The transverse-field Ising model on a 14-site fragment of the face-centred cubic lattice, at Γ = 3

With Pauli matrices on 14 sites, H = C − Γ Σ Xᵢ and C = Σ J ZᵢZⱼ over 23 bonds:
J = 1 on 1–2, 1–3, 2–3, 3–4, 4–6, 4–7, 4–8, 4–9, 4–11, 5–7, 5–9, 6–8, 6–10, 6–11, 7–9, 7–11, 8–10, 8–11, 9–11, 11–12, 12–13, 12–14, 13–14
Bound the lowest energy E₀.

Bounds are rounded outwards (lower ones down, upper ones up), and the values g(b) are rounded down before they are summed. Errors come from the printed bounds.

C is least, −13, in 18 configurations, such as {3,6,7,8,9,12} down, which frustrates 1–2, 4–11, 6–8, 7–9, 13–14. So −13 − 14×3 = −55 ≤ E₀ ≤ −42, the energy with every X = 1. Give each site half of its bonds' energy, of size at most ½Σ|J|. Xᵢ anticommutes with that, so E₀ ≥ −6×√(3² + 1²) − 2×√(3² + 1.5²) − 4×√(3² + 2²) − 2×√(3² + 3²) ≥ −48.590.

No off-diagonal element is positive, so E₀ ≥ min Hψ/ψ over configurations, for any ψ > 0 (Barta). Take ψ = r^(C/2) with r = 0.867. If flipping site i raises C by 2bᵢ, then Hψ/ψ = Σ g(bᵢ) with g(b) = −b/2 − 3×0.867ᵇ, which is at least −4.275 at b = 6, −3.696 at 4, −3.456 at 3, −3.256 at 2, −3.101 at 1, −3 at 0, −2.961 at −1, −2.992 at −2, −3.104 at −3, −3.31 at −4, −4.064 at −6. The worst configuration at 9 of the 19 values of C:
C | configurations | down spins of the worst | Hψ/ψ
−13 | 18 | {3,6,7,8,9,12} | 2g(4) + 2g(3) + 6g(2) + 4g(0) ≥ −45.84
−11 | 36 | {1,6,7,8,9,12} | g(4) + g(3) + 8g(2) + 3g(0) + g(−1) ≥ −45.161
−9 | 210 | {1,2,4,5,10,11} | 2g(4) + g(3) + 6g(2) + 2g(0) + g(−1) + 2g(−2) ≥ −45.329
−1 | 2896 | {1,2,4,5,10} | g(6) + g(3) + 2g(2) + 6g(0) + 2g(−2) + g(−3) + g(−4) ≥ −44.641
5 | 1320 | {1,5,10,12} | g(3) + 3g(2) + 3g(0) + g(−1) + 4g(−2) + g(−4) + g(−6) ≥ −44.527
11 | 272 | {1,5,13} | 3g(2) + 2g(0) + 2g(−1) + 3g(−2) + 2g(−4) + 2g(−6) ≥ −45.414
15 | 80 | {1,13} | 2g(2) + 2g(0) + 2g(−1) + 2g(−2) + 4g(−4) + 2g(−6) ≥ −45.786
19 | 18 | {1} | g(2) + g(0) + g(−1) + 4g(−2) + g(−3) + 4g(−4) + 2g(−6) ≥ −45.657
23 | 2 | {} | 6g(−2) + 2g(−3) + 4g(−4) + 2g(−6) ≥ −45.528
The other 10 values of C give at least −45.271, so Barta's bound is E₀ ≥ −45.84.

The eigenvector certifies −43.58097 ≤ E₀ ≤ −43.58096. It has mean X ≈ 0.97, and weight ≈ 0.0093 on the 18 minima of C. Optimized Barta and Rayleigh bounds, with sizes counted after symmetry, and errors from that upper end relative to the 1.58096 that it gains below −42:
  log ψ ∝ C (1 parameter): −45.819 (142%) and −43.556 (1.6%)
  a weight per bond (7 parameters, 0.1 s): −44.485 (57%) and −43.565 (1.0%)
  + ZᵢZⱼ at distance 2 (12 parameters, 0.2 s): −43.833 (16%) and −43.58014 (0.052%)
  + all ZᵢZⱼ (21 parameters, 0.3 s): −43.716 (8.5%) and −43.58078 (0.011%)
  + any function of each bᵢ (28 parameters, 0.6 s): −43.616 (2.2%) and −43.58094 (<0.01%)
Minimizing ⟨H⟩ subject only to ⟨O†O⟩ ≥ 0 needs no enumeration. It gives −43.623 (2.7%; 68 moments) with O spanned by 1 and single Paulis, −43.623 (2.7%; 142 moments) with bond ZZ too and −43.58136 (0.025%; 757 moments, 2 s) with all bond strings.

The two simple lower bounds at other fields, each retuned, with wC shared out among the sites and the rest bounded by C's minimum:
Γ | w | anticommutation ≥ | r | Barta ≥ | E₀ ≤
0.25 | 0.1 | −15.97 | 0.56 | −14.61 | −13.88
1 | 0.4 | −24.85 | 0.732 | −21.58 | −18.72
10 | 1 | −142.20 | 0.9531 | −141.33 | −140.53